Bottom of the lowest band, from local energies, in a face-centred cubic lattice with space group F4̄3m

A particle in the infinite continuum has H = −∇² + V, where

V = 3 C₁ − C₂ − 3 C₃
C₁ = cos x cos y cos z
C₂ = cos 2x + cos 2y + cos 2z
C₃ = sin 2x sin 2y sin 2z

Lengths are in units of a/2π and energies of (2πħ/a)²/2m, for a cube of side a. Reciprocal vectors G = (h, j, l) have integer entries that are all even or all odd, and |G|² = h² + j² + l². Bound the least energy E₀, which is measured from V's mean. “+ cyclic” adds the two images, under x → y → z → x, of all the terms before it in its sum.

Bounds are rounded outwards (lower ones down, upper ones up). Percentages come from the printed numbers.

Term by term V ≥ −(3×1 + 1×3 + 3×1) = −9, and subdividing the cell proves V ≥ v = −6.01. To improve on E₀ ≥ −6.01, write H = (∇ + ∇S)†·(∇ + ∇S) + ε, with S real and periodic. Here ε = V + ∇²S − |∇S|² is the local energy of exp(−S). The first term is nonnegative and annihilates exp(−S), so min ε ≤ E₀ ≤ max ε (Barta).

Build S from C₁, C₂ and C₃. Each symmetrized wave C below has −∇²C = tC, so its coefficient in ∇Cᵢ·∇Cⱼ is that in CᵢCⱼ times (tᵢ + tⱼ − t)/2.

wave | t | size at most
C₁ | 3 | 1
C₂ | 4 | 3
C₃ | 12 | 1
C₄ = sin x sin y sin z | 3 | 1
C₅ = cos(2x + 2y) + cos(2x − 2y) + cyclic | 8 | 6
C₆ = cos 3x cos y cos z + cyclic | 11 | 3
C₇ = sin 3x sin y sin z + cyclic | 11 | 3
C₈ = cos 2x cos 2y cos 2z | 12 | 1
C₉ = cos 4x + cos 4y + cos 4z | 16 | 3
C₁₀ = sin 3x sin 3y sin z + cyclic | 19 | 3
C₁₁ = sin 4x sin 2y sin 2z + cyclic | 24 | 3
C₁₂ = sin 3x sin 3y sin 3z | 27 | 1
C₁₃ = cos(4x + 4y) + cos(4x − 4y) + cyclic | 32 | 6
C₁₄ = cos 4x cos 4y cos 4z | 48 | 1

C₁² = 1/8 + (1/8) C₂ + (1/16) C₅ + (1/8) C₈, so |∇C₁|² = 3/8 + (1/8) C₂ − (1/16) C₅ − (3/8) C₈
C₁C₂ = (3/2) C₁ + (1/2) C₆, so ∇C₁·∇C₂ = 3 C₁ − C₆
C₁C₃ = (1/8) C₄ + (1/8) C₇ + (1/8) C₁₀ + (1/8) C₁₂, so ∇C₁·∇C₃ = (3/4) C₄ + (1/4) C₇ − (1/4) C₁₀ − (3/4) C₁₂
C₂² = 3/2 + C₅ + (1/2) C₉, so |∇C₂|² = 6 − 2 C₉
C₂C₃ = (1/2) C₁₁, so ∇C₂·∇C₃ = −2 C₁₁
C₃² = 1/8 − (1/8) C₉ + (1/16) C₁₃ − (1/8) C₁₄, so |∇C₃|² = 3/2 − (1/2) C₉ − (1/4) C₁₃ + (3/2) C₁₄

For S = s₁C₁ + s₂C₂ + s₃C₃, ε has mean −0.375 s₁² − 6 s₂² − 1.5 s₃², and its terms include C₁ times 3 − 3 s₁ − 6 s₁s₂, C₂ times −1 − 4 s₂ − 0.125 s₁² and C₃ times −3 − 12 s₃.

The coefficients 1, −0.25 and −0.25 would make ∇²S cancel V. Tuned for a term-by-term estimate, S = −0.25 C₂ − 0.25 C₃ gives
ε = −0.46875 + 3 C₁ + 0.15625 C₉ + 0.25 C₁₁ + 0.015625 C₁₃ − 0.09375 C₁₄.
The waves add up to at most 4.407 in size, so E₀ ≥ −4.88.

Tuned for the true minimum, S = 1.1 C₁ − 0.12 C₂ − 0.19 C₃ gives
ε = −0.5943 + 0.492 C₁ − 0.67125 C₂ − 0.72 C₃ + 0.3135 C₄ + 0.075625 C₅ − 0.264 C₆ + 0.1045 C₇ + 0.45375 C₈ + 0.04685 C₉ − 0.1045 C₁₀ + 0.0912 C₁₁ − 0.3135 C₁₂ + 0.009025 C₁₃ − 0.05415 C₁₄.
At (0, 0, 0), ε ≈ −1.86, and subdivision proves −2.00 ≤ ε ≤ 1.6 everywhere.

Since min ε is concave in S, it can be maximized numerically, and then proved by subdivision. The listed waves join S in order of their terms' sizes in the last ε above. The shortfall is measured from the upper end of −1.3610 ≤ E₀ ≤ −1.3609, which Ritz's method and a Schur complement give in 767 fully symmetric functions (the ground state is positive, so it has that symmetry).

waves in S | rounded coefficients of C₁, C₂, C₃ | E₀ ≥ | relative shortfall | time
C₁, C₂ and C₃ | 1.1, −0.12, −0.19 | −1.98 | 45% | 1.2 s
+ C₅, C₆ | 1.2, −0.15, −0.19 | −1.85 | 36% | 2.5 s
+ C₄, C₇, C₈ | 1.2, −0.17, −0.17 | −1.71 | 26% | 5.5 s
+ C₉, C₁₀, C₁₁, C₁₂, C₁₃, C₁₄ | 1.3, −0.20, −0.19 | −1.54 | 13% | 0.7 s

Second-order perturbation theory gives −3²×(1/8)/3 − 1²×(3/2)/4 − 3²×(1/8)/12 ≈ −0.8438, which is provably too high, by about 38% of |E₀|.

Scale V by λ, and compare the first row's bound and relative shortfall with those of the Schur complement on the 9 functions of least t, which lowers λV among the rest to a floor proved afresh for each λ. Barta's bounds use the unrounded coefficients.

λ | E₀ at most | floor of λV | rounded coefficients in S | Barta | Schur
0.25 | −0.0611331 | −1.51 | 0.29, −0.061, −0.062 | −0.1399 (129%) | −0.0611364 (0.0054%)
1 | −1.3609 | −6.01 | 1.1, −0.12, −0.19 | −1.98 (45%) | −1.3665 (0.41%)
4 | −13.81 | −24.1 | 2.7, −0.15, −0.46 | −14.55 (5.4%) | −15.1 (9.3%)
16 | −74.90 | −96.1 | 6.7, −0.07, −1.0 | −75.58 (0.91%) | −96.1 (28%)

Barta's bound is the higher only at λ = 4 and 16.